Magnetization steps of spins 1 on a polyhedron of 19 triangles and 3 pentagons

All 16 sites have spin s = 1. H = Σ J Sᵢ·Sⱼ over 36 bonds:
J = 1 on the path 1–2–…–16, 1–4, 1–10, 1–12, 2–4, 2–9, 2–10, 3–8, 3–9, 4–6, 5–13, 5–14, 6–14, 7–14, 7–15, 8–11, 8–15, 9–11, 10–12, 12–16, 13–16, 14–16
Bound the lowest energy E(S) of each total spin. With M the total Sᶻ, which M are provably the ground state's in H − hM?

Bounds on E(S) are rounded outwards (lower ones down, upper ones up), and the largest ε is rounded up. Gaps, steps and percentages come from the printed numbers.

The polarized state has E(16) = 36×1 = 36. A magnon Σ uᵢS⁻ᵢ lowers this by ε if εuᵢ = Σⱼ J sⱼ(uᵢ − uⱼ). Here Σⱼ J sⱼ is 4 on {1,3,5,6,7,11,13,15,16}, 5 on {2,4,8,9,10,12} and 6 on {14}, which leads to ε(ε − 6)³(ε⁴ − 17ε³ + 102ε² − 255ε + 223)²(ε⁴ − 20ε³ + 138ε² − 366ε + 256) = 0. The largest ε is the top root of ε⁴ − 20ε³ + 138ε² − 366ε + 256, just under 7.4962. With each spin split into 2s spins 1/2, magnons are bosons whose hard cores and SᶻSᶻ repulsion (J > 0) only raise the energy, so E(16 − k) ≥ 36 − 7.4962k, and ε is the saturation field.

For S = 7, split H − 4M into solvable pieces, whose minima add up to a lower bound. S(A) sums the spins on the sites A, and a ⊗ b → c gives the sizes of two spins and of their sum. M′ is a piece's own M:
  (1/3) S₅·S₁₃ − (2/3)M′ is least at 1 ⊗ 1 → 1: (1/3)×(−1) − (2/3)×1 = −1; likewise S₆·S₇ and S₁₅·S₁₆
  (1/2) S₄·S(1,3) − M′ is least at 1 ⊗ 2 → 1: (1/2)×(−3) − 1×1 = −5/2; likewise S₈·S(3,11) and S₁₂·S(1,11)
  (1/3) S₁₄·S(5,6,7,13,15,16) is least at 1 ⊗ 6 → 5: (1/3)×(−7) = −7/3
  (1/4) S(1,2,4)² − (1/2)M′ is least at spin 0: (1/4)×0 − (1/2)×0 = 0; likewise S(1,10,12)², S(2,3,4)², S(3,8,9)², S(8,9,11)² and S(10,11,12)²
  (1/4) S(1,2,10)² − M′ is least at spin 1: (1/4)×2 − 1×1 = −1/2; likewise S(2,3,9)² and S(9,10,11)²
  (1/4) S(2,9,10)² − M′ is least at spin 1: (1/4)×2 − 1×1 = −1/2
  (1/2) S(4,5,6)² − 2M′ is least at spin 1: (1/2)×2 − 2×1 = −1; likewise S(7,8,15)² and S(12,13,16)²
  (1/3) S(5,13,14)² − (4/3)M′ is least at spin 1: (1/3)×2 − (4/3)×1 = −2/3; likewise S(6,7,14)² and S(14,15,16)²
Bonds in several pieces get their full J: 2×1/2 = 1 on 1–2, 1–4, 2–4, 2–9; 2/3 + 1/3 = 1 on 5–13, 5–14 (and bonds equivalent by symmetry). The pieces' fields total 3×1 + 2×1/2 = 4 on 1, 2, 3, 9, 10, 11; 2 + 1 + 2×1/2 = 4 on 4, 8, 12; 2 + 4/3 + 2/3 = 4 on 5, 6, 7, 13, 15, 16; 3×4/3 = 4 on 14. Subtract the squares' s(s+1) terms, 30. The sum is −3×1 − 3×5/2 − 7/3 − 3×1/2 − 1/2 − 3×1 − 3×2/3 − 30 = −299/6, so at M = S, E(S) ≥ −299/6 + 4S.

A moment bound minimizes ⟨H⟩ requiring only ⟨O†O⟩ ≥ 0 for spin polynomials O of a given degree, and that S² acts as S(S+1) in the moments used. From degree 2 it also uses two facts about a sector's lowest state: ⟨[H, Sᵢ·Sⱼ×Sₖ]⟩ = 0, and ⟨[O, [H, O]]⟩ ≥ 0 for O = Σ c Sᵢ·Sⱼ. At S = 7 the sizes are 26 (<0.1 s) and 1302 (6 s) moments. Certified bounds on E(S), with the pieces retuned for each S:
S | multiplets | magnons ≥ | pieces ≥ | degree 1 ≥ | degree 2 ≥ | trial ≤
15 | 15 | 28.503 | 27.818 | 10.378 | 28.278 | 28.504
14 | 120 | 21.007 | 20.250 | 3.721 | 21.085 | 21.529
13 | 664 | 13.511 | 12.750 | −2.467 | 14.368 | 14.980
12 | 2820 | 6.015 | 5.250 | −8.190 | 8.124 | 8.874
11 | 9708 | −1.481 | −1.438 | −13.452 | 2.356 | 3.229
10 | 28,000 | −8.978 | −7.436 | −18.258 | −2.934 | −1.980
9 | 69,120 | −16.474 | −12.792 | −22.558 | −7.734 | −6.779
8 | 148,122 | −23.970 | −17.792 | −26.008 | −12.018 | −11.365
7 | 278,070 | −31.466 | −21.834 | −28.696 | −15.678 | −15.099
6 | 459,576 | −38.962 | −25.792 | −30.943 | −18.606 | −17.886
5 | 669,240 | −46.459 | −29.125 | −32.764 | −20.931 | −19.767
4 | 854,880 | −53.955 | −31.591 | −34.160 | −22.761 | −21.607
3 | 945,504 | −61.451 | −33.834 | −35.131 | −24.118 | −22.986
2 | 877,320 | −68.947 | −36.000 | −35.674 | −25.012 | −23.702
1 | 625,992 | −76.443 | −37.125 | −35.779 | −25.455 | −24.246
0 | 227,475 | −83.940 | −37.500 | −35.189 | −25.452 | −24.320

Relative to the spectrum's width, about 36 + 24.32 = 60.32, the worst gaps to the trial energies are 98.8% for magnons (at S = 0), 22% for pieces (at S = 0), 30% for degree 1 (at S = 15) and 2.2% for degree 2 (at S = 2).

M = S is lowest wherever its trial energy − hS is below the lower bound − hS′ of every other spin S′. That proves these steps below saturation:
  M = 15 between h = 28.504 − 21.085 = 7.419 and 36 − 28.504 = 7.496
This, at 15/16 of the full M, spans 1.0% of the saturation field. The table leaves M = 0, 1, 2, 3, 4, 5, 6, 7, 8, 9, 10, 11, 12, 13 and 14 undecided.